Closed-form bounds for a benzenoid C₂₉H₁₅ radical of eight rings in the Hubbard model

The molecule is C₂₉H₁₅, with the SMILES [CH]1C=Cc2ccc3c4cccc5c6ccccc6c6ccc7cc1c2c3c7c6c54. Its 29 carbons, numbered in that order, have one π orbital each, and the 36 bonds are 1–2–…–29, 1–24, 4–25, 7–26, 8–29, 12–29, 13–18, 19–28 and 22–27. The Hamiltonian is H = −t Σ hᵢⱼ + U Σ nᵢ↑nᵢ↓, where hᵢⱼ = Σσ (c†ᵢσ cⱼσ + h.c.) hops along a bond. Here t = 1 and U = 12, so energies are in units of t.

We bracket E₀, the lowest energy of this finite lattice model with 29 π electrons, from the bond graph and its spectrum. Working figures are rounded, while bounds come from interval arithmetic.

Bounds are rounded outwards (lower ones down, upper ones up), and working figures to the nearest. Gaps and percentages come from the printed bounds.

The graph is bipartite, with the 15 atoms 1, 3, 5, 7, 9, 11, 13, 15, 17, 19, 21, 23, 25, 27 and 29 on one sublattice and 14 on the other, so by Lieb's theorem the ground state has spin 1/2. Its adjacency matrix A has one zero eigenvalue, and the others are ±x, where y = x² solves y¹⁴ − 36y¹³ + 573y¹² − … + 4446 = 0. So x = 2.68714, 2.39564, 2.11536, 2.03066, 1.75120, 1.59353, 1.37540, 1.34008, 1.18475, 1.12696, 0.91446, 0.86372, 0.69569 and 0.63900. Dropping the repulsion gives E₀ ≥ −2Σx ≥ −41.428.

At half filling the repulsion equals 6Σ(nᵢ − 1)². Give each atom all of its repulsion and half of each hop. Its d neighbours act as one orbital with hopping √d/2, so that star's lowest energy is 3 − √(9 + d). With 15 of degree 2 and 14 of degree 3, E₀ ≥ −15×0.3167 − 14×0.4642 = −11.2493.

Langer and Mattis's bound splits H − 87 by spin, into two copies of Tσ + 3Σsᵢ(nᵢσ − ½), where Tσ is one spin's hopping and sᵢ = 2nᵢ,−σ − 1 = ±1 is conserved. With s the diagonal matrix of those signs, each is at least −½tr√(A² + 9 − 3(As + sA)). Changing sign on one sublattice reverses only the last term, so by concavity it can be dropped:
E₀ ≥ 87 − tr√(A² + 9) ≈ 87 − 2(4.02750 + 3.83915 + 3.67080 + 3.62265 + 3.47372 + 3.39696 + 3.30026 + 3.28570 + 3.22547 + 3.20469 + 3.13628 + 3.12186 + 3.07961 + 3.06730) − 3 = −10.90390, and the certified bound is E₀ ≥ −10.904.

For upper bounds, let the two spins fill the negative levels of −A with opposite staggered potentials ±Δ. At Δ = 5.8, with ω = √(x² + Δ²), each eigenvalue ±x contributes −x²/ω to the hopping energy and Δ/ω to the total staggered moment.

x | eigenvalues | ω | x²/ω | Δ/ω
2.68714 | 2 | 6.39224 | 1.12961 | 0.90735
2.39564 | 2 | 6.27528 | 0.91456 | 0.92426
2.11536 | 2 | 6.17371 | 0.72481 | 0.93947
2.03066 | 2 | 6.14521 | 0.67102 | 0.94382
1.75120 | 2 | 6.05861 | 0.50617 | 0.95732
1.59353 | 2 | 6.01493 | 0.42217 | 0.96427
1.37540 | 2 | 5.96085 | 0.31736 | 0.97302
1.34008 | 2 | 5.95280 | 0.30168 | 0.97433
1.18475 | 2 | 5.91977 | 0.23711 | 0.97977
1.12696 | 2 | 5.90847 | 0.21495 | 0.98164
0.91446 | 2 | 5.87165 | 0.14242 | 0.98780
0.86372 | 2 | 5.86396 | 0.12722 | 0.98909
0.69569 | 2 | 5.84157 | 0.08285 | 0.99288
0.63900 | 2 | 5.83509 | 0.06998 | 0.99399
0.00000 | 1 | 5.80000 | 0.00000 | 1.00000

The hopping energy is −11.72382, and the moment per atom is m = 0.966139. Each atom's double occupancy is (1 − mᵢ²)/4, and uneven moments only lower the total, so this spin-density wave's repulsion is at most 87(1 − m²) ≈ 5.79206, and E₀ ≤ −5.931. A self-consistent unrestricted determinant reaches −5.935.

A product of singlets puts the six-electron ground state on the hexagons {1, 2, 3, 4, 24, 25}, {8, 9, 10, 11, 12, 29}, {13, 14, 15, 16, 17, 18} and {19, 20, 21, 22, 27, 28} (at most −1.3998 each) and the two-electron one on 5–6 and 7–26 (6 − √40 = −0.3246 each), and leaves one electron on atom 23. The other 10 bonds average to zero, so E₀ ≤ −6.248.

With the product of singlets, −10.904 ≤ E₀ ≤ −6.248, a gap of 75% of that state's binding energy from separate atoms. Redoing the closed-form constructions at other U gives:

U | E₀ ≥ | ≤ spin-density wave | ≤ product of singlets | gap to the best of these
0.5 | −38.105 | −37.806 | −32.631 | 0.79%
1 | −35.129 | −34.188 | −29.527 | 2.8%
2 | −30.116 | −27.000 | −24.109 | 12%
4 | −22.951 | −16.439 | −16.331 | 40%
8 | −14.995 | −8.776 | −9.136 | 64%
16 | −8.493 | −4.470 | −4.733 | 79%